Choosing operators to bound an ionization energy: one C=O bond and two lone pairs of the cation [CH+]=NC=O

The cation C₂H₂NO⁺ (SMILES [CH+]=NC=O, with its heavy atoms numbered from the left). It lies in the xy plane. Bond lengths in Å: C3–O 1.16. We keep 8 electrons in 6 localized RHF/6-31G orbitals, and freeze the other 20. Filled in the mean field: 1 = σ(C3–O), 2 = sp(O), 3 = πz(C3–O), 4 = p(O). Empty: 5 = πz*(C3–O), 6 = σ*(C3–O).

Let a_p and b_p remove an up and a down electron from orbital p, and E_pq = a_p†a_q + b_p†b_q. Then H = Σ h_pq E_pq + ½ Σ (pq|rs) (E_pq E_rs − δ_qr E_ps) is defined by these rounded integrals, with h_pq = h_qp and (pq|rs) = (qp|rs) = (rs|pq). Any others are set to zero. That can drop small repulsion integrals, apart from their mean field, which we add to h. With that and the rounding, this H is only a model of the active space. Energies are in millihartree.
h11 = −6156, h22 = −5511, h33 = −4749, h44 = −5252, h55 = −4126, h66 = −4132, h12 = −295, h14 = −19, h16 = 789, h24 = 2, h26 = 68, h35 = 891, h46 = 49
(11|11) = 923, (11|22) = 582, (11|33) = 635, (11|44) = 680, (11|55) = 600, (11|66) = 775, (22|22) = 896, (22|33) = 571, (22|44) = 714, (22|55) = 521, (22|66) = 558, (33|33) = 567, (33|44) = 568, (33|55) = 546, (33|66) = 581, (44|44) = 744, (44|55) = 521, (44|66) = 610, (55|55) = 568, (55|66) = 578, (66|66) = 708
(12|12) = 17, (13|13) = 78, (14|14) = 78, (15|15) = 30, (16|16) = 172, (23|23) = 61, (24|24) = 101, (25|25) = 59, (26|26) = 37, (34|34) = 25, (35|35) = 175, (36|36) = 34, (45|45) = 17, (46|46) = 34, (56|56) = 45
(11|12) = −9, (11|14) = 5, (11|16) = −98, (11|26) = −63, (11|35) = −72, (11|46) = −7, (22|12) = 21, (22|14) = 2, (22|16) = −148, (22|24) = −2, (22|26) = 60, (22|35) = −215, (22|46) = −9, (33|12) = 11, (33|14) = 3, (33|16) = −64, (33|26) = −28, (33|35) = −79, (33|46) = −5, (44|12) = 33, (44|14) = 5, (44|16) = −151, (44|26) = −9, (44|35) = −161, (44|46) = −10, (55|14) = 2, (55|16) = −21, (55|26) = −35, (55|35) = −15, (55|46) = −3, (66|12) = −11, (66|14) = 6, (66|16) = −65, (66|26) = −47, (66|35) = −43, (66|46) = −6
(12|16) = −32, (12|35) = −34, (13|15) = −10, (13|23) = 32, (13|25) = −42, (13|36) = −3, (13|45) = −2, (13|56) = 53, (14|16) = −2, (14|24) = 53, (14|46) = −32, (15|23) = −24, (15|25) = 14, (15|36) = 30, (16|26) = −22, (16|35) = 131, (16|46) = 5, (23|25) = −57, (23|36) = −15, (23|56) = 14, (24|26) = −2, (24|46) = −24, (25|36) = 5, (25|56) = −25, (26|35) = −28, (34|45) = −17, (35|46) = 5, (36|56) = 4, (45|56) = −2

Let E₁ be the lowest energy of this finite-basis H for 8 electrons with total spin 0 (sector 1), and E₂ that for 7 electrons with total spin 1/2 (sector 2), in the same orbitals. To bound E₂ − E₁ we need both energies from both sides. ⟨H⟩ is linear in the moments γ_pq = ⟨E_pq⟩ and Γ(pq|rs) = ⟨E_pq E_rs⟩ − δ_qr γ_ps, the spin-free one- and two-electron reduced density matrices (RDMs). As H is real, we can take the state to be real, with γ_pq = γ_qp and Γ(pq|rs) = Γ(rs|pq) = Γ(qp|sr). Minimizing ⟨H⟩ over all values of the moments that meet a chosen set of necessary conditions is a semidefinite program, and gives a lower bound (the variational 2-RDM method, or bootstrap).

Our operators are the excitations E_pq, the triplet excitations M_pq = √6 b_p†a_q, the singlet pairs S_pq = b_q a_p + b_p a_q, the triplet pairs T_pq = √6 a_q a_p, the hole pairs S† and T†, and c_p = √2 a_p and c†. The square roots only clear fractions. Averaging a state over all directions of its spin leaves γ and Γ unchanged, so we always do so, for trial states too. Then γ and Γ determine the averages of our operators' products. Normal ordering gives
⟨E_pq†E_rs⟩ = δ_pr γ_qs + Γ(qp|rs)
⟨M_pq†M_rs⟩ = 3δ_pr γ_qs − Γ(qp|rs) − 2Γ(qs|rp)
⟨S_pq†S_rs⟩ = Γ(pr|qs) + Γ(ps|qr)
⟨T_pq†T_rs⟩ = Γ(pr|qs) − Γ(ps|qr)
For holes, add 2δ_pq w_rs + 2δ_rs w_pq − δ_ps w_rq − δ_rq w_ps to each Γ(pq|rs), where w = δ − γ.

The N-representability conditions that we impose are:
- Sum rules, two for the number of electrons and one for the total spin: in sector 1, Σ γ_pp = 8, Σ_r Γ(pq|rr) = 7γ_pq and Σ_r Γ(pr|rq) = −2γ_pq, and in sector 2, Σ γ_pp = 7, Σ_r Γ(pq|rr) = 6γ_pq and Σ Γ(pq|qp) = −12.
- Box bounds: 0 ≤ γ_pp ≤ 2, 0 ≤ Γ(pp|qq) ≤ 4, and any other γ is within ±1 and Γ within ±2.
- ⟨A†A⟩ ≥ 0 for each single operator A above.
- The square O†O has ⟨O†O⟩ ≥ 0 for every real combination O of the operators in a chosen basis, so that their moment matrix ⟨A†B⟩ is positive semidefinite. It has a block for each type of operator, and the constant 1 counts as type E. Complete blocks give the P (S, T), Q (S†, T†) and G (E, M) conditions.

This H is small enough to diagonalize, so we do that first. To make a trial state for each sector, we take the main kets of its exact lowest state, and optimize and round their amplitudes. Each trial state, which we don't normalize, gives an upper bound. In its kets, pq creates the singlet pair a_p†b_q† + a_q†b_p†, pp creates a_p†b_p†, and a lone p creates a_p†.
ψ₁ = 500|11 22 33 44⟩ − 90|11 22 44 55⟩ − 24|22 33 44 66⟩ − 16|11 33 44 55⟩ − 15|16 22 35 44⟩ + 13|11 22 35 44⟩ + 10|13 22 44 56⟩ + 9|11 26 35 44⟩ − 8|11 22 44 66⟩ − 7|11 22 33 66⟩ + 7|22 44 55 66⟩ − 6|11 33 44 66⟩ − 6|12 33 44 66⟩ − 5|11 22 33 55⟩ − 5|22 33 44 55⟩ + 2|12 44 55 66⟩ + 2|16 22 44 55⟩ + 2|16 33 44 55⟩
Its energy is U₁ ≈ −25992.754, and its correlation energy, counted from its first ket, is 67. The orbitals hold 1.99, 2.00, 1.93, 2.00, 0.07 and 0.02 electrons, each rounded separately.

ψ₂ = 200|11 22 33 4⟩ − 28|11 22 35 4⟩ − 20|11 22 55 4⟩ + 9|11 22 34 5⟩ − 9|22 33 66 4⟩ − 7|16 22 33 4⟩ + 6|16 22 55 4⟩ + 4|11 26 35 4⟩ − 4|16 22 35 4⟩ − 3|11 22 66 4⟩ − 3|11 26 55 4⟩ − 3|11 33 55 4⟩ − 3|11 33 66 4⟩ + 3|13 22 56 4⟩ + 3|14 22 33 6⟩ + 2|11 24 33 6⟩ − 2|12 33 66 4⟩ − 2|22 33 55 4⟩ + 2|22 35 66 4⟩
Its energy is U₂ ≈ −25247.712, and its correlation energy, counted from the determinant of its most occupied natural orbitals, is 49. The orbitals hold 1.99, 2.00, 1.92, 1.00, 0.08 and 0.02 electrons, each rounded separately. We also solve each sector with complete blocks beforehand, and use those bounds and the exact energies to decide when to stop.

Each sector's gap is its U minus its lower bound, a gain is a rise of that bound, and the window on E₂ − E₁ is the sum of the two gaps. We use one basis for both sectors. We start from 61 operators, and add 12 by a quick search in sector 1 that, after each solve, takes the candidate with the highest estimated gain per operator. That gives this basis:
Complete blocks: c, c†
Block E: 1, E11, E12, E16, E22, E24, E26, E33, E35, E41, E42, E44, E46, E53, E55, E61, E66
Block M: M11, M16, M21, M22, M24, M26, M33, M35, M42, M44, M46, M53, M55, M61, M66
Block S: S11, S16, S22, S24, S33, S35, S44, S46, S55, S66
Block S†: S11†, S12†, S16†, S22†, S24†, S26†, S33†, S35†, S44†, S55†, S66†
Block T: T16, T24, T35
Block T†: T12†, T16†, T24†, T26†, T35†
The bounds are then −26050.9 and −25379.1.

At each step we look for single operators or groups of up to three that would rule out either sector's minimizer, and shortlist them by cheap estimates that use the trial states. We try each candidate by solving both sectors again, and keep the one that narrows the window most per operator. Those that we show or work through are picked afterwards: the winner, the best for each sector alone, and a sample that favours the better ones. We give each with the lowest eigenvalue that its block would have at each sector's minimizer. It can gain only where that is negative. Choices are made before rounding, and ties or very near ties are broken arbitrarily. Gains, losses and computed bounds follow from the rounded gaps, so a very small gain or loss shows as zero. Moments, matrix entries, weights and other diagnostics are each rounded from unrounded values, so they can disagree in the last digits, or show as zero when small. Numbers are computed in floating point unless they are called proved. Proved bounds are rounded outwards, and their differences come from the printed numbers. By the minimizer we mean the optimal moments, taken near their analytic centre if they aren't unique.

The dual solution is a certificate: it writes ⟨H⟩ as the bound plus nonnegative terms, such as weighted squares. A term's slack is its value in ψ, so the slacks add up to the gap and show where the bound, or ψ, falls short. In a tight certificate, an operator's square can therefore have a large weight only if the operator nearly annihilates ψ. A certificate's split into squares isn't unique, so squares that we quote in different places can come from different splits.

Step 1. The gaps are 58.1 and 131.4. We try 22 candidates, and show 5.
The minimizer in sector 2 has Γ(13|52) = 0.89 (0.00 in ψ₂; coefficient −84 in ⟨H⟩, counting every term with this moment), γ22 = 1.66 (2.00 in ψ₂), γ55 = 0.11, Γ(11|22) = 3.27, Γ(12|21) = −1.62, Γ(12|53) = −0.02, Γ(33|55) = 0.03 and Γ(35|53) = 0.03. For O = M12 + 0.9 M35,
⟨O†O⟩ = [3γ22 − 2Γ(11|22) − Γ(12|21)] + 0.81[3γ55 − 2Γ(33|55) − Γ(35|53)] − 1.8[Γ(12|53) + 2Γ(13|52)] = 0.06 + 0.19 − 3.17 = −2.92, against 0.10 in ψ₂.
add | eigenvalue in sector 1 | in sector 2 | gain in sector 1 | in sector 2
E62 | −0.013 | −0.045 | 3.1 | 4.5
E64 | −0.0048 | −0.0090 | 0.6 | 0.9
M12 | −0.82 | −1.7 | 23.4 | 65.7
M14 | −3.9 | −3.7 | 8.1 | 10.8
M62 | −0.016 | −0.026 | 0.8 | 1.1
We keep M12, which moves an electron from sp(O) to σ(C3–O) and flips its spin. Since M12 puts an electron into the nearly full σ(C3–O), it nearly annihilates ψ₂, and its square averages to only 0.039 there. The new certificate in sector 2 has M12 in the square of M12 − 0.69 M16 − 0.58 M66 + 0.25 M35 + …, with weight 79, and its cross terms with M12 supply −78 of the coefficient −84 of Γ(13|52) in ⟨H⟩.

Step 2. The gaps are 34.7 and 65.7. We try 21 candidates, and show 6.
The minimizer in sector 2 has Γ(13|45) = 2 (0.00 in ψ₂; coefficient −4 in ⟨H⟩). For A = S14† and B = S35†,
⟨A†A⟩ = 2 − γ11 − γ44 + Γ(11|44) + Γ(14|41) = 0
⟨A†B⟩ = Γ(13|45) + Γ(15|43) = 2, ⟨B†B⟩ = 2 − γ33 − γ55 + Γ(33|55) + Γ(35|53) = 0.10
So O = A − B has ⟨O†O⟩ = −3.9, against 0.12 in ψ₂.
add | eigenvalue 1 | eigenvalue 2 | gain 1 | gain 2
E13, E45 | −2.0 | −2.0 | 8.0 | 7.8
E14 | −0.0036 | −0.94 | 0.2 | 14.3
M14 | −3.9 | −3.0 | 8.2 | 7.7
M62 | −0.010 | −0.032 | 0.8 | 3.7
S14† | −2.0 | −2.0 | 0.2 | 15.8
S46† | −0.039 | −0.059 | 0.3 | 0.7
We keep S14†, which puts a singlet pair into σ(C3–O) and p(O). Since S14† puts an electron into the nearly full σ(C3–O), it nearly annihilates ψ₂, and its square averages to only 0.0087 there. The new certificate in sector 2 has S14† in the square of S14† + 0.71 S24† − 0.12 S12† − 0.08 S16† + …, with weight 80, and its cross terms with S14† supply −12 of the coefficient −14 of Γ(11|46) in ⟨H⟩.

Step 3. The gaps are 34.5 and 49.9. We try 22 candidates, and show 6.
The minimizer in sector 2 has Γ(13|45) = 2 (0.00 in ψ₂; coefficient −4 in ⟨H⟩) and Γ(15|43) = −2.00 (0.00 in ψ₂; coefficient 0 in ⟨H⟩). For A = T14† and B = T35†,
⟨A†A⟩ = 6 − 3γ11 − 3γ44 + Γ(11|44) − Γ(14|41) = 0.06
⟨A†B⟩ = Γ(13|45) − Γ(15|43) = 4.00, ⟨B†B⟩ = 6 − 3γ33 − 3γ55 + Γ(33|55) − Γ(35|53) = 0.13
So O = A − B has ⟨O†O⟩ = −7.8, against 0.03 in ψ₂.
add | eigenvalue 1 | eigenvalue 2 | gain 1 | gain 2
E21 | −0.035 | −0.056 | 0.8 | 2.0
E64 | −0.0059 | −0.020 | 0.7 | 1.1
M14 | −3.9 | −3.1 | 8.2 | 7.1
M64 | −0.011 | −0.013 | 0.3 | 0.4
T46 | 0.012 | −0.028 | 0.0 | 0.6
T14† | −4.0 | −3.9 | 8.1 | 8.3
We keep T14†, which puts a triplet pair into σ(C3–O) and p(O).

Step 4. The gaps are 26.43 and 41.6. We try 21 candidates, and show 7.
Sector 1. Slack in each block or other part of the certificate, leaving out any that rounds to zero: box bounds 8.0, single operators 0.1, E 4.5, M 7.5, S 1.3, S† 4.2, T† 0.8.
Sector 1. Terms with most slack, taking at most one from each block: 4.0(2 − Γ(13|54)) has 8; the square of M16 − 0.31 M12 − 0.29 M22 + 0.2 M26 + … with weight 224 has 5.
The minimizer in sector 2 has Γ(13|54) = 2 (0.00 in ψ₂; coefficient −4 in ⟨H⟩), γ44 = 1.09, γ55 = 0.09, Γ(11|44) = 2.14, Γ(14|41) = −1.08, Γ(14|53) = −0.85, Γ(33|55) = 0.04 and Γ(35|53) = 0.04. For O = M14 + M35,
⟨O†O⟩ = [3γ44 − 2Γ(11|44) − Γ(14|41)] + [3γ55 − 2Γ(33|55) − Γ(35|53)] − 2[2Γ(13|54) + Γ(14|53)] = 0.07 + 0.15 − 6.30 = −6.08, against 0.09 in ψ₂.
add | eigenvalue 1 | eigenvalue 2 | gain 1 | gain 2
E13, E45 | −2.0 | −2.0 | 7.97 | 7.9
E14 | −0.0024 | −0.84 | 0.09 | 1.4
E21 | −0.033 | −0.057 | 0.72 | 1.9
M14 | −3.9 | −3.1 | 8.15 | 6.9
M41 | −2.2 | −0.42 | 7.88 | 0.4
S15†, S34† | −2.0 | −1.1 | 7.95 | 4.0
T15, T34 | −0.43 | −1.6 | 3.15 | 3.8
We keep M14, which moves an electron from p(O) to σ(C3–O) and flips its spin.

Step 5. The gaps are 18.28 and 34.7. We try 23 candidates, and show 9.
Sector 2. Slack by part: single operators 1.2, E 10.3, M 14.6, S 2.5, S† 5.4, T 0.3, T† 0.4.
Sector 2. The off-diagonal moments that lower the minimizer's energy most, relative to ψ₂, are Γ(22|35) = −0.48 (−0.54 in ψ₂; coefficient −430 in ⟨H⟩), Γ(16|35) = −0.20 (−0.12 in ψ₂; coefficient 262 in ⟨H⟩) and γ46 = −0.07 (0.00 in ψ₂; coefficient 98 in ⟨H⟩).
The minimizer in sector 2 has γ44 = 1.08 (1.00 in ψ₂) and Γ(14|16) = 0.09 (0.00 in ψ₂; coefficient −4 in ⟨H⟩). For A = S14†, B = S44†, C = S11† and D = S46†,
⟨A†A⟩ = 2 − γ11 − γ44 + Γ(11|44) + Γ(14|41) = 0.00
⟨A†B⟩ = −2γ14 + 2Γ(14|44) = 0, ⟨B†B⟩ = 4 − 4γ44 + 2Γ(44|44) = 0.00
⟨A†C⟩ = −2γ14 + 2Γ(11|14) = −0.001, ⟨B†C⟩ = 2Γ(14|14) = −0.001, ⟨C†C⟩ = 4 − 4γ11 + 2Γ(11|11) = 0.03
⟨A†D⟩ = −γ16 + Γ(14|46) + Γ(16|44) = 0.15, ⟨B†D⟩ = −2γ46 + 2Γ(44|46) = 0.13, ⟨C†D⟩ = 2Γ(14|16) = 0.18, ⟨D†D⟩ = 2 − γ44 − γ66 + Γ(44|66) + Γ(46|64) = 0.91
So O = A + 0.9B + 0.8C − 0.4D has ⟨O†O⟩ = −0.17, against 0.13 in ψ₂.
add | eigenvalue 1 | eigenvalue 2 | gain 1 | gain 2
E13, E65 | −0.040 | −0.033 | 4.29 | 2.8
E14 | −0.012 | −0.89 | 0.16 | 2.7
E31, E56 | −0.043 | −0.028 | 4.52 | 1.4
E62 | −0.0071 | −0.012 | 2.16 | 1.8
M62 | −0.012 | −0.018 | 0.75 | 1.7
S14 | −0.0030 | −0.0079 | 0.09 | 0.1
S13†, S56† | −0.044 | −0.042 | 3.10 | 2.4
S46† | −0.055 | −0.086 | 0.27 | 4.9
T26 | 0.0033 | −0.027 | 0.00 | 0.6
We keep S46†, which puts a singlet pair into p(O) and σ*(C3–O).

Step 6. The gaps are 18.01 and 29.84. We try 21 candidates, and show 11.
The minimizer in sector 1 has Γ(25|65) = 0.065 (0.00 in ψ₁; coefficient −50 in ⟨H⟩), Γ(13|56) = −0.07 (−0.03 in ψ₁; coefficient 106 in ⟨H⟩), γ11 = 1.98, γ55 = 0.09, γ66 = 0.03, Γ(13|25) = 0.00, Γ(13|31) = −1.91, Γ(25|52) = −0.08 and Γ(56|65) = −0.02. For O = E56 − 0.7 E25 + 0.5 E31,
⟨O†O⟩ = [γ66 + Γ(56|65)] + 0.49[γ55 + Γ(25|52)] + 0.25[γ11 + Γ(13|31)] − 1.4Γ(25|65) + Γ(13|56) − 0.7Γ(13|25) = 0.010 + 0.005 + 0.018 − 0.091 − 0.070 + 0.000 = −0.128, against 0.005 in ψ₁.
add | eigenvalue 1 | eigenvalue 2 | gain 1 | gain 2
E25, E31, E56 | −0.080 | −0.15 | 5.57 | 3.92
E31, E56 | −0.043 | −0.025 | 4.35 | 0.96
E62 | −0.0073 | −0.013 | 2.15 | 2.18
M41 | −0.040 | −0.015 | 0.10 | 0.24
M62 | −0.010 | −0.022 | 0.69 | 1.50
M64 | −0.0073 | −0.036 | 0.20 | 0.50
S26 | −0.10 | −0.26 | 1.13 | 2.42
S13†, S56† | −0.042 | −0.039 | 3.04 | 1.96
S15†, S34†, S45† | −0.0011 | −0.33 | 0.06 | 3.06
T14 | 0.016 | −0.0012 | 0.00 | 0.01
T15†, T34† | −0.018 | −0.72 | 0.01 | 0.71
We keep E62, which moves an electron from sp(O) to σ*(C3–O).

Step 7. The gaps are 15.86 and 27.66. We try 21 candidates, and show 6.
Sector 2. Terms with most slack: the square of M16 + 0.46 M35 + 0.44 M66 + 0.39 M11 + … with weight 110 has 5; the square of E16 + 0.39 E66 + 0.37 E11 − 0.47 + … with weight 496 has 5.
The minimizer in sector 2 has Γ(25|65) = 0.14 (0.00 in ψ₂; coefficient −50 in ⟨H⟩), Γ(22|66) = 0.03, Γ(26|62) = 0.00 and Γ(55|55) = 0.04. For O = S26 − 0.9 S55,
⟨O†O⟩ = [Γ(22|66) + Γ(26|62)] + 1.62Γ(55|55) − 3.6Γ(25|65) = 0.03 + 0.06 − 0.50 = −0.41, against 0.056 in ψ₂.
add | eigenvalue 1 | eigenvalue 2 | gain 1 | gain 2
E25, E31, E56 | −0.076 | −0.14 | 6.60 | 3.97
E31, E56 | −0.046 | −0.025 | 5.65 | 1.12
M25, M56 | −0.16 | −0.38 | 1.16 | 2.20
M64 | −0.0071 | −0.040 | 0.21 | 0.51
S26 | −0.091 | −0.24 | 1.25 | 2.33
T14 | 0.0065 | −0.0034 | 0.00 | 0.07
We keep S26, which takes a singlet pair from sp(O) and σ*(C3–O). The new certificate in sector 2 has S26 in the square of S35 + 0.87 S55 − 0.62 S26 − 0.28 S46 + …, with weight 14, and its cross terms with S26 supply −30 of the coefficient −50 of Γ(25|65) in ⟨H⟩.

Step 8. The gaps are 14.61 and 25.33. We try 21 candidates, and show 7.
The minimizer in sector 2 has Γ(12|35) = 0.08 (0.00 in ψ₂; coefficient −68 in ⟨H⟩). For A = E21, B = E35 and C = E33,
⟨A†A⟩ = γ11 + Γ(12|21) = 0.020
⟨A†B⟩ = Γ(12|35) = 0.079, ⟨B†B⟩ = γ55 + Γ(35|53) = 0.14
⟨A†C⟩ = Γ(12|33) = 0.03, ⟨B†C⟩ = γ35 + Γ(33|35) = −0.54, ⟨C†C⟩ = γ33 + Γ(33|33) = 3.69
So O = A − 0.8B − 0.1C has ⟨O†O⟩ = −0.072, against 0.037 in ψ₂.
add | eigenvalue 1 | eigenvalue 2 | gain 1 | gain 2
E21 | −0.055 | −0.079 | 1.15 | 2.35
E31, E56 | −0.043 | −0.022 | 5.37 | 1.09
E64 | −0.0028 | −0.0076 | 0.25 | 0.50
T14 | 0.0065 | −0.0041 | 0.00 | 0.09
T26 | 0.0028 | −0.022 | 0.00 | 0.42
T13†, T25† | −0.075 | −0.076 | 0.65 | 0.52
T15†, T34† | −0.011 | −0.66 | 0.02 | 0.57
We keep E21, which moves an electron from σ(C3–O) to sp(O).

Step 9. The gaps are 13.46 and 22.98. We try 20 candidates, and show 9.
Sector 1. Slack by part: single operators 0.1, E 2.2, M 7.6, S 1.2, S† 1.7, T† 0.7.
Sector 2. Off the diagonal, the energy is lowered most by Γ(22|35) = −0.508 (−0.542 in ψ₂; coefficient −430 in ⟨H⟩), Γ(16|35) = −0.17 (−0.12 in ψ₂; coefficient 262 in ⟨H⟩) and Γ(15|36) = −0.10 (0.02 in ψ₂; coefficient 60 in ⟨H⟩).
The minimizer in sector 2 has Γ(36|45) = −0.15 (0.00 in ψ₂; coefficient 0 in ⟨H⟩) and Γ(44|66) = 0.026 (0.016 in ψ₂). For A = M46, B = M53 and C = M41,
⟨A†A⟩ = 3γ66 − 2Γ(44|66) − Γ(46|64) = 0.0365
⟨A†B⟩ = −Γ(35|46) − 2Γ(36|45) = 0.402, ⟨B†B⟩ = 3γ33 − 2Γ(33|55) − Γ(35|53) = 5.50
⟨A†C⟩ = 3γ16 − Γ(14|46) − 2Γ(16|44) = −0.177, ⟨B†C⟩ = −2Γ(13|54) − Γ(14|53) = 0.00, ⟨C†C⟩ = 3γ11 − 2Γ(11|44) − Γ(14|41) = 2.82
So O = A − 0.07B + 0.06C has ⟨O†O⟩ = −0.0039, against 0.049 in ψ₂.
add | eigenvalue 1 | eigenvalue 2 | gain 1 | gain 2
E13, E65 | −0.038 | −0.020 | 5.21 | 1.80
E14 | −0.010 | −0.67 | 0.08 | 1.98
E31, E56 | −0.039 | −0.018 | 5.50 | 0.68
M41 | −0.014 | −0.011 | 0.10 | 0.18
S12 | −0.0030 | −0.0083 | 0.15 | 0.33
S13, S56 | −0.045 | −0.039 | 2.76 | 2.04
S14 | −0.0023 | −0.00095 | 0.05 | 0.03
S13†, S56† | −0.048 | −0.039 | 3.64 | 1.82
T15†, T34† | −0.014 | −0.71 | 0.02 | 0.66
We keep E13 and E65.

Step 10. The gaps are 8.25 and 21.18. We try 27 candidates, and show 9.
Sector 1. Slack by part: single operators 0.7, E 2.5, M 2.3, S 0.9, S† 1.6, T† 0.3.
Sector 1. Terms with most slack: the square of M66 + 0.93 M11 + 0.61 M22 − 0.5 M26 + … with weight 92 has 1.0; the square of E16 + 0.62 E35 + 0.39 E66 − 0.75 + … with weight 377 has 1.0; the square of S16† + 0.79 S26† + 0.64 S35† − 0.45 S22† + … with weight 74 has 0.8.
The minimizer in sector 2 has Γ(14|53) = −0.56 (0.00 in ψ₂; coefficient 0 in ⟨H⟩), γ44 = 1.06, γ55 = 0.10, Γ(14|41) = −1.04 and Γ(35|53) = 0.05. For O = E14 + 0.9 E35,
⟨O†O⟩ = [γ44 + Γ(14|41)] + 0.81[γ55 + Γ(35|53)] + 1.8Γ(14|53) = 0.02 + 0.12 − 1.01 = −0.87, against 0.11 in ψ₂.
add | eigenvalue 1 | eigenvalue 2 | gain 1 | gain 2
E14 | −0.0011 | −0.68 | 0.06 | 1.78
E25 | −0.0048 | −0.0090 | 0.16 | 0.19
E31 | −0.00027 | −0.00025 | 0.05 | 0.03
E36, E52, E63 | −0.012 | −0.010 | 1.53 | 2.38
E56 | −0.0010 | −0.0014 | 0.10 | 0.14
E63 | −0.00073 | −0.0080 | 0.15 | 1.28
M15, M45 | 0 | −0.42 | 0.00 | 0.95
S34†, S45† | −0.0025 | −0.12 | 0.13 | 2.55
T15†, T34† | −0.00040 | −0.74 | 0.00 | 0.82
We keep E14, which moves an electron from p(O) to σ(C3–O). The new certificate in sector 2 has E14 in the square of E66 + 0.97 E11 + 0.17 E14 − 2.46 + …, with weight 141.

Step 11. The gaps are 8.19 and 19.40. We try 27 candidates, and show 10.
Sector 2. Slack by part: single operators 1.4, E 4.8, M 8.3, S 1.5, S† 2.8, T 0.3, T† 0.3.
The minimizer in sector 2 has Γ(34|45) = 0.37 (0.20 in ψ₂; coefficient −34 in ⟨H⟩) and γ44 = 1.06 (1.00 in ψ₂). For A = S34† and B = S45†,
⟨A†A⟩ = 2 − γ33 − γ44 + Γ(33|44) + Γ(34|43) = 0
⟨A†B⟩ = −γ35 + Γ(34|45) + Γ(35|44) = 0.35, ⟨B†B⟩ = 2 − γ44 − γ55 + Γ(44|55) + Γ(45|54) = 0.90
So O = A − 0.3B has ⟨O†O⟩ = −0.13, against 0.025 in ψ₂.
add | eigenvalue 1 | eigenvalue 2 | gain 1 | gain 2
E15 | −0.00083 | −0.0052 | 0.01 | 0.07
E36, E52 | −0.0089 | −0.010 | 0.86 | 0.83
E36, E52, E63 | −0.012 | −0.012 | 1.57 | 2.37
E45 | −0.0022 | −0.00044 | 0.01 | 0.01
M64 | −0.0055 | −0.0037 | 0.13 | 0.18
S13, S56 | −0.010 | −0.021 | 0.29 | 0.75
S13†, S56† | −0.0092 | −0.023 | 0.41 | 0.82
S34†, S45† | −0.0020 | −0.12 | 0.11 | 2.75
T14 | 0.0090 | −0.0023 | 0.00 | 0.02
T46† | −0.0036 | −0.00069 | 0.08 | 0.02
We keep S34† and S45†. To see why S34† and S45† go together, note that S34†|11 22 35 4⟩ = −S45†|11 22 33 4⟩ and S34†|11 22 34 5⟩ = 2 S45†|11 22 33 4⟩. In ψ₂, |11 22 35 4⟩, |11 22 34 5⟩ and |11 22 33 4⟩ have amplitudes −28, 9 and 200, so they cancel in S34† − 0.23 S45†. Its square averages to 0.019 in ψ₂, against 0.063 for S34† alone. The new certificate in sector 2 has S45† in the square of S34† − 0.28 S45†, with weight 37, and its cross terms with S45† supply −21 of the coefficient −34 of Γ(34|45) in ⟨H⟩.

Step 12. The gaps are 8.08 and 16.65. We try 28 candidates, and show 9.
Sector 2. Terms with most slack: the square of M16 + 0.41 M26 + 0.17 M35 + 0.08 M12 + … with weight 165 has 2.3; the square of E16 + 0.39 E35 + 0.26 E11 − 0.33 + … with weight 514 has 2.2.
The minimizer in sector 1 has Γ(25|36) = −0.118 (−0.03 in ψ₁; coefficient 10 in ⟨H⟩), Γ(36|36) = −0.09 (−0.03 in ψ₁; coefficient 34 in ⟨H⟩), Γ(36|63) = −0.019 (−0.013 in ψ₁; coefficient 34 in ⟨H⟩), γ22 = 1.99, γ33 = 1.92, γ66 = 0.019, Γ(25|52) = −0.08 and Γ(25|63) = 0.00. For O = E36 + 0.06 E52 + 0.05 E63,
⟨O†O⟩ = [γ66 + Γ(36|63)] + 0.0036[γ22 + Γ(25|52)] + 0.0025[γ33 + Γ(36|63)] + 0.12Γ(25|36) + 0.1Γ(36|36) + 0.006Γ(25|63) = 0.0000 + 0.0069 + 0.0048 − 0.0142 − 0.0090 + 0.0000 = −0.0115, against 0.0063 in ψ₁.
add | eigenvalue 1 | eigenvalue 2 | gain 1 | gain 2
E15, E36, E52 | −0.012 | −0.014 | 1.25 | 1.31
E36, E52, E63 | −0.012 | −0.014 | 1.56 | 2.34
E63 | −0.00071 | −0.0073 | 0.14 | 1.14
E64 | −0.0026 | −0.012 | 0.29 | 0.46
M36, M51, M63 | −0.021 | −0.047 | 0.35 | 0.95
M64 | −0.0050 | −0.0018 | 0.13 | 0.11
S13, S56 | −0.0095 | −0.018 | 0.27 | 0.66
S15† | −0.0025 | −0.0013 | 0.00 | 0.02
T26 | 0.0034 | −0.0077 | 0.00 | 0.08
We keep E36, E52 and E63.

Step 13. The gaps are 6.52 and 14.31. We try 26 candidates, and show 8.
The minimizer in sector 2 has Γ(14|41) = −1.032 (−0.99 in ψ₂; coefficient 78 in ⟨H⟩), Γ(14|42) = −0.0117 (−0.001 in ψ₂; coefficient 106 in ⟨H⟩), γ44 = 1.0430, Γ(14|46) = 0.090, Γ(24|42) = −1.018, Γ(24|46) = 0.071 and Γ(46|64) = −0.02. For O = E14 + 0.6 E24 − 0.1 E64,
⟨O†O⟩ = [γ44 + Γ(14|41)] + 0.36[γ44 + Γ(24|42)] + 0.01[γ44 + Γ(46|64)] + 1.2Γ(14|42) − 0.2Γ(14|46) − 0.12Γ(24|46) = 0.0110 + 0.0090 + 0.0102 − 0.0140 − 0.0180 − 0.0085 = −0.0103, against 0.0045 in ψ₂.
add | eigenvalue 1 | eigenvalue 2 | gain 1 | gain 2
E15 | −0.0068 | −0.012 | 0.59 | 0.47
E15, E43 | −0.046 | −0.014 | 0.64 | 0.51
E45 | −0.0080 | −0.0075 | 0.01 | 0.06
E51 | −0.000043 | −0.00072 | 0.00 | 0.08
E64 | −0.0038 | −0.013 | 0.44 | 0.74
M41 | −0.084 | −0.0032 | 0.19 | 0.04
S15† | −0.0091 | −0.0039 | 0.03 | 0.05
T13†, T45† | −0.046 | −0.00037 | 0.02 | 0.01
We keep E64, which moves an electron from p(O) to σ*(C3–O).

Step 14. The gaps are 6.08 and 13.57. We try 25 candidates, and show 9.
Sector 1. Terms with most slack: the square of E16 + 0.67 E35 + 0.35 E66 − 0.48 + … with weight 345 has 1.0; the square of M11 + 0.91 M66 + 0.41 M33 + 0.25 M35 + … with weight 92 has 0.8; the square of S16† + 0.89 S35† − 0.53 S12† + 0.43 S26† + … with weight 44 has 0.7.
The minimizer in sector 1 has Γ(15|34) = 0.05 (0.00 in ψ₁; coefficient 0 in ⟨H⟩). For A = M41, B = M35 and C = M53,
⟨A†A⟩ = 3γ11 − 2Γ(11|44) − Γ(14|41) = 0.01
⟨A†B⟩ = −Γ(14|35) − 2Γ(15|34) = −0.11, ⟨B†B⟩ = 3γ55 − 2Γ(33|55) − Γ(35|53) = 0.21
⟨A†C⟩ = −2Γ(13|54) − Γ(14|53) = −0.02, ⟨B†C⟩ = −3Γ(35|35) = 1.04, ⟨C†C⟩ = 3γ33 − 2Γ(33|55) − Γ(35|53) = 5.73
So O = A + 0.9B − 0.2C has ⟨O†O⟩ = −0.16, against 0.012 in ψ₁.
add | eigenvalue 1 | eigenvalue 2 | gain 1 | gain 2
E15 | −0.0069 | −0.012 | 0.61 | 0.48
E15, E43 | −0.054 | −0.012 | 0.63 | 0.49
E25 | −0.0075 | −0.015 | 0.18 | 0.33
E32 | −0.00014 | −0.0042 | 0.02 | 0.28
M41 | −0.10 | −0.0032 | 0.04 | 0.02
S13, S56 | −0.011 | −0.015 | 0.31 | 0.41
S23† | −0.00049 | −0.016 | 0.00 | 0.03
T12 | 0.0093 | −0.00089 | 0.00 | 0.02
T13†, T23† | −0.018 | −0.025 | 0.05 | 0.16
We keep E15, which moves an electron from πz*(C3–O) to σ(C3–O).

Step 15. The gaps are 5.47 and 13.09. We try 25 candidates, and show 8.
Sector 2. Slack by part: single operators 0.6, E 4.8, M 3.6, S 0.5, S† 3.0, T 0.3, T† 0.3.
The minimizer in sector 1 has Γ(13|52) = 0.008 (0.000 in ψ₁; coefficient −84 in ⟨H⟩) and Γ(13|56) = −0.038 (−0.031 in ψ₁; coefficient 106 in ⟨H⟩). For A = E13, B = E25 and C = E65,
⟨A†A⟩ = γ33 + Γ(13|31) = 0.019
⟨A†B⟩ = Γ(13|52) = 0.0078, ⟨B†B⟩ = γ55 + Γ(25|52) = 0.008
⟨A†C⟩ = Γ(13|56) = −0.038, ⟨B†C⟩ = Γ(25|56) = 0.002, ⟨C†C⟩ = γ55 + Γ(56|65) = 0.080
So O = A − 0.7B + 0.5C has ⟨O†O⟩ = −0.0074, against 0.0042 in ψ₁.
add | eigenvalue 1 | eigenvalue 2 | gain 1 | gain 2
E23 | −0.0052 | −0.0010 | 0.07 | 0.02
E25 | −0.011 | −0.012 | 0.37 | 0.24
M41 | −0.076 | −0.0036 | 0.02 | 0.01
M62 | −0.00092 | −0.010 | 0.06 | 0.45
M64 | −0.0027 | −0.0011 | 0.02 | 0.04
S13, S23, S56 | −0.011 | −0.018 | 0.32 | 0.51
S13, S56 | −0.011 | −0.015 | 0.30 | 0.43
S13† | −0.042 | −0.0033 | 0.02 | 0.00
We keep E25, which moves an electron from πz*(C3–O) to sp(O).

Step 16. The gaps are 5.10 and 12.85. We try 24 candidates, and show 11.
The minimizer in sector 1 has Γ(11|33) = 3.820 (3.838 in ψ₁) and Γ(13|31) = −1.904 (−1.913 in ψ₁; coefficient 78 in ⟨H⟩). For A = T13† and B = T56†,
⟨A†A⟩ = 6 − 3γ11 − 3γ33 + Γ(11|33) − Γ(13|31) = 0
⟨A†B⟩ = Γ(15|36) − Γ(16|35) = 0.16, ⟨B†B⟩ = 6 − 3γ55 − 3γ66 + Γ(55|66) − Γ(56|65) = 5.71
So O = A − 0.03B has ⟨O†O⟩ = −0.0045, against 0.0012 in ψ₁.
add | eigenvalue 1 | eigenvalue 2 | gain 1 | gain 2
E23 | −0.0023 | −0.0071 | 0.03 | 0.25
E31 | −0.00052 | −0.0041 | 0.08 | 0.32
E43 | −0.051 | −0.00043 | 0.02 | 0.02
E56 | −0.0049 | −0.0038 | 0.22 | 0.19
M62 | −0.0017 | −0.010 | 0.11 | 0.43
S13† | −0.049 | −0.0026 | 0.02 | 0.00
S23† | −0.0016 | −0.011 | 0.00 | 0.02
T12 | 0.0083 | −0.00092 | 0.00 | 0.02
T12, T26 | 0.0015 | −0.013 | 0.00 | 0.62
T26 | 0.0016 | −0.0077 | 0.00 | 0.28
T13†, T56† | −0.0047 | −0.0031 | 0.16 | 0.06
We keep M62, which moves an electron from sp(O) to σ*(C3–O) and flips its spin.

Step 17. The gaps are 4.99 and 12.42. We try 22 candidates, and show 7.
Sector 1. Slack by part: single operators 0.3, E 2.5, M 1.1, S 0.4, S† 0.5, T† 0.2.
Sector 2. Terms with most slack: the square of E16 + 0.51 E35 + 0.36 E66 − 0.56 + … with weight 447 has 1.9; the square of M16 + 0.46 M35 + 0.27 M12 + 0.25 M22 + … with weight 116 has 1.4; the square of S34† − 0.28 S45† with weight 36 has 0.8.
The minimizer in sector 2 has Γ(15|36) = −0.024 (0.02 in ψ₂; coefficient 60 in ⟨H⟩), Γ(16|35) = −0.159 (−0.12 in ψ₂; coefficient 262 in ⟨H⟩), Γ(55|66) = 0.006 (0.009 in ψ₂), Γ(11|33) = 3.75, Γ(13|31) = −1.87 and Γ(56|65) = −0.003. For O = S56 + 0.1 S13,
⟨O†O⟩ = [Γ(55|66) + Γ(56|65)] + 0.01[Γ(11|33) + Γ(13|31)] + 0.2[Γ(15|36) + Γ(16|35)] = 0.0030 + 0.0188 − 0.0366 = −0.0148, against 0.0063 in ψ₂.
add | eigenvalue 1 | eigenvalue 2 | gain 1 | gain 2
E31 | −0.00050 | −0.0045 | 0.08 | 0.40
E32 | −0.00020 | −0.0028 | 0.03 | 0.34
E51 | −0.00064 | −0.0023 | 0.02 | 0.13
E56 | −0.0047 | −0.0046 | 0.22 | 0.29
S12 | −0.0018 | −0.0055 | 0.09 | 0.20
S13, S56 | −0.012 | −0.015 | 0.35 | 0.39
S23† | −0.0019 | −0.013 | 0.00 | 0.02
We keep E56, which moves an electron from σ*(C3–O) to πz*(C3–O).

Step 18. The gaps are 4.77 and 12.13. We try 22 candidates, and show 7.
The minimizer in sector 1 has Γ(56|65) = −0.006 (0.001 in ψ₁; coefficient 45 in ⟨H⟩) and Γ(13|56) = −0.038 (−0.031 in ψ₁; coefficient 106 in ⟨H⟩). For A = E56 and B = E31,
⟨A†A⟩ = γ66 + Γ(56|65) = 0.0108
⟨A†B⟩ = Γ(13|56) = −0.038, ⟨B†B⟩ = γ11 + Γ(13|31) = 0.081
So O = A + 0.4B has ⟨O†O⟩ = −0.0066, against 0.0032 in ψ₁.
add | eigenvalue 1 | eigenvalue 2 | gain 1 | gain 2
E31 | −0.0088 | −0.012 | 0.93 | 0.63
E54 | −0.00075 | −0.00015 | 0.01 | 0.00
S13† | −0.040 | −0.0088 | 0.02 | 0.02
T14 | 0.0077 | −0.00051 | 0.00 | 0.01
T26 | 0.0010 | −0.0078 | 0.00 | 0.36
T13†, T45† | −0.044 | −0.000042 | 0.02 | 0.00
T13†, T56† | −0.0048 | −0.0035 | 0.15 | 0.05
We keep E31, which moves an electron from σ(C3–O) to πz(C3–O). The new certificate in sector 1 has E31 in the square of E56 + 0.43 E31 − 0.18 E13 − 0.1 E25 + …, with weight 184, and its cross terms with E31 supply −15 of the coefficient −84 of Γ(13|25) in ⟨H⟩.

Step 19. The gaps are 3.84 and 11.50. We try 25 candidates, and show 9.
Sector 1. Terms with most slack: the square of E16 + 0.95 E35 + 0.33 E66 − 0.52 + … with weight 237 has 0.9; the square of M22 + 0.36 M12 + 0.29 M55 + 0.26 M11 + … with weight 103 has 0.25.
The minimizer in sector 1 has Γ(15|32) = 0.005 (0.000 in ψ₁; coefficient −48 in ⟨H⟩) and Γ(15|51) = −0.082 (−0.074 in ψ₁; coefficient 30 in ⟨H⟩). For A = E15, B = E23 and C = E36,
⟨A†A⟩ = γ55 + Γ(15|51) = 0.0021
⟨A†B⟩ = Γ(15|32) = 0.0048, ⟨B†B⟩ = γ33 + Γ(23|32) = 0.003
⟨A†C⟩ = Γ(15|63) = −0.0019, ⟨B†C⟩ = Γ(23|63) = 0.0019, ⟨C†C⟩ = γ66 + Γ(36|63) = 0.003
So O = A − 0.9B + 0.6C has ⟨O†O⟩ = −0.0074, against 0.0033 in ψ₁.
add | eigenvalue 1 | eigenvalue 2 | gain 1 | gain 2
E23 | −0.0048 | −0.0074 | 0.33 | 0.37
E32 | −0.00075 | −0.0029 | 0.11 | 0.19
E51 | −0.00085 | −0.0026 | 0.08 | 0.17
M15, M25 | −0.0057 | −0.019 | 0.01 | 0.25
M15, M63 | −0.013 | −0.018 | 0.17 | 0.23
S12 | −0.0029 | −0.0022 | 0.17 | 0.09
S13, S36, S56 | −0.0063 | −0.013 | 0.09 | 0.40
S13† | −0.061 | −0.0073 | 0.03 | 0.01
S23† | −0.0014 | −0.016 | 0.00 | 0.03
We keep E23, which moves an electron from πz(C3–O) to sp(O).

Step 20. The gaps are 3.51 and 11.13. We try 24 candidates, and show 5.
The minimizer in sector 1 has Γ(13|54) = 0.018 (0.000 in ψ₁; coefficient −4 in ⟨H⟩). For A = S34† and B = S15†,
⟨A†A⟩ = 2 − γ33 − γ44 + Γ(33|44) + Γ(34|43) = 0.000
⟨A†B⟩ = Γ(13|54) + Γ(14|53) = 0.018, ⟨B†B⟩ = 2 − γ11 − γ55 + Γ(11|55) + Γ(15|51) = 0.012
So O = A − 0.7B has ⟨O†O⟩ = −0.019, against 0.0024 in ψ₁.
add | eigenvalue 1 | eigenvalue 2 | gain 1 | gain 2
E32 | −0.0029 | −0.0030 | 0.28 | 0.20
E51 | −0.00040 | −0.0027 | 0.07 | 0.24
M64 | −0.0023 | −0.0026 | 0.02 | 0.06
S15† | −0.013 | −0.00023 | 0.04 | 0.00
S23† | −0.0043 | −0.017 | 0.01 | 0.04
We keep E32, which moves an electron from sp(O) to πz(C3–O).

With 24 operators added, the gaps are 3.23 and 10.93. We stop here to keep the program small. Complete blocks would leave 2.276 and 8.33. This is what each of the earlier choices is now worth:
operators | loss in sector 1 if removed | in sector 2
M12 | 0.36 | 1.41
S14† | 8.06 | 8.07
T14† | 8.01 | 8.09
M14 | 7.96 | 8.00
S46† | 0.08 | 0.72
E62 | 2.47 | 2.25
S26 | 0.00 | 0.04
E21 | 0.56 | 0.73
E13, E65 | 1.35 | 3.06
E14 | 0.07 | 1.95
S34†, S45† | 0.06 | 2.87
E36, E52, E63 | 2.67 | 2.90
E64 | 0.44 | 0.78
E15 | 1.50 | 0.75
E25 | 0.84 | 0.90
M62 | 0.15 | 0.44
E56 | 1.41 | 0.59
E31 | 1.27 | 0.59
E23 | 0.50 | 0.38

The sum-of-squares certificate for the conditions that we chose, rounded to rational numbers and verified in exact arithmetic, proves E₁ ≥ −25995.99. These are some of its main squares:
weight | operator | slack
692 | E16 + 0.24 E35 + 0.13 E53 − 0.14 + … | 0.40
197 | E35 − 0.28 E22 + 0.27 E66 + 0.28 + … | 0.63
176 | E56 + 0.43 E31 + 0.17 E23 − 0.16 E13 + … | 0.27
107 | M16 − 0.44 M55 + 0.42 M35 − 0.4 M66 + … | 0.08
Note that E16|16 22 35 44⟩ = 2 E53|11 22 33 44⟩ and E16|13 22 44 56⟩ = −E53|11 22 33 44⟩. In ψ₁, |16 22 35 44⟩, |13 22 44 56⟩ and |11 22 33 44⟩ have amplitudes −15, 10 and 500, so they cancel in E16 + 0.08 E53. Its square averages to 0.0050 in ψ₁, against 0.017 for E16 alone.

The sum-of-squares certificate for the conditions that we chose, rounded to rational numbers and verified in exact arithmetic, proves E₂ ≥ −25258.65. These are some of its main squares:
weight | operator | slack
643 | E16 + 0.26 E35 − 0.15 E26 − 0.25 + … | 1.2
142 | E35 − 0.32 E22 + 0.2 E33 + 0.57 + … | 0.5
133 | M16 + 0.32 M35 + 0.19 M26 − 0.16 M55 + … | 1.0
36 | S35 + 0.92 S55 + 0.26 S33 + 0.19 S16 + … | 0.2
Note that E35|11 22 35 4⟩ = 2 |11 22 33 4⟩ and E35|11 22 34 5⟩ = −|11 22 33 4⟩. In ψ₂, |11 22 35 4⟩, |11 22 34 5⟩ and |11 22 33 4⟩ have amplitudes −28, 9 and 200, so they cancel in E35 + 0.33. Its square averages to 0.059 in ψ₂, against 0.13 for E35 alone.

With the trial states, we have proved −25995.99 ≤ E₁ ≤ −25992.75 and −25258.65 ≤ E₂ ≤ −25247.71, and so 734.10 ≤ E₂ − E₁ ≤ 748.28. In particular, sector 1 is the lower. This holds for this rounded H, and is not a bound for the real molecule. Our earlier diagonalization gave E₂ − E₁ ≈ 744.04.